Ground state of 5 logarithmic charges on the interval (0, 1) beside 2 fixed charges

5 classical unit charges move on the interval (0, 1), with the pair energy −ln|x − x′|. Each also has the energy U(x) = −(1/2) ln|x| − ln|x − 1|, from a charge 1/2 fixed at 0 and a charge 1 fixed at 1. Find the lowest energy E₀, and how close small clusters come to it from below.

Bounds are rounded outwards (lower ones down, upper ones up). Gaps come from the printed bounds.

With the order fixed, every term is convex, so the energy lies above its tangent plane and a stationary point is that sector's minimum. Following Stieltjes, let y = Π(x − x_i). The force on x_i from the other mobile charges is y″/(2y′), and must equal U′ = −(1/2)/x − 1/(x − 1). So (x² − x)y″ + (3x − 1)y′ vanishes at all 5 zeros of y, and is a multiple of y. The leading power fixes the factor as 35.

The operator acts as x ↦ 3x − 1, x² ↦ 8x² − 4x, x³ ↦ 15x³ − 9x², x⁴ ↦ 24x⁴ − 16x³, x⁵ ↦ 35x⁵ − 25x⁴. Matching powers from the top, each coefficient is the one before times −25/11, −4/5, −1/3, −1/8, −1/35, so y is proportional to the shifted Jacobi polynomial 462x⁵ − 1050x⁴ + 840x³ − 280x² + 35x − 1, with zeros at 0.04, 0.198, 0.438, 0.695, 0.901.

The energy needs only symmetric functions. The discriminant Π(x_i − x_j)² is 2³·3⁻²·5⁵·7⁻⁴·11⁻⁸, while |y(0)| = 2⁻¹·3⁻¹·7⁻¹·11⁻¹ and |y(1)| = 7⁻¹·11⁻¹. So
E₀ = −ln 2 + 1.5 ln 3 − 2.5 ln 5 + 3.5 ln 7 + 5.5 ln 11,
which lies between 16.930285 and 16.930286.

Cluster bounds, for comparison. Averaging over all subsets of m charges, E is 20/(m(m − 1)) times the mean energy of a subset in the weaker field tU, with t = (m − 1)/4. The same equation gives a subset's minimum. The last column is the gap per pair, relative to the unit coupling.
m | t | polynomial | best positions | minimum | factor | lower bound | gap
2 | 1/4 | 77x² − 70x + 5 | 0.078, 0.831 | 1.09048 | 10 | 10.904 | 60%
3 | 1/2 | 231x³ − 315x² + 105x − 5 | 0.057, 0.437, 0.869 | 4.30626 | 10/3 | 14.354 | 26%
4 | 3/4 | 1595x⁴ − 2900x³ + 1650x² − 308x + 11 | 0.046, 0.276, 0.606, 0.889 | 9.57477 | 5/3 | 15.957 | 9.7%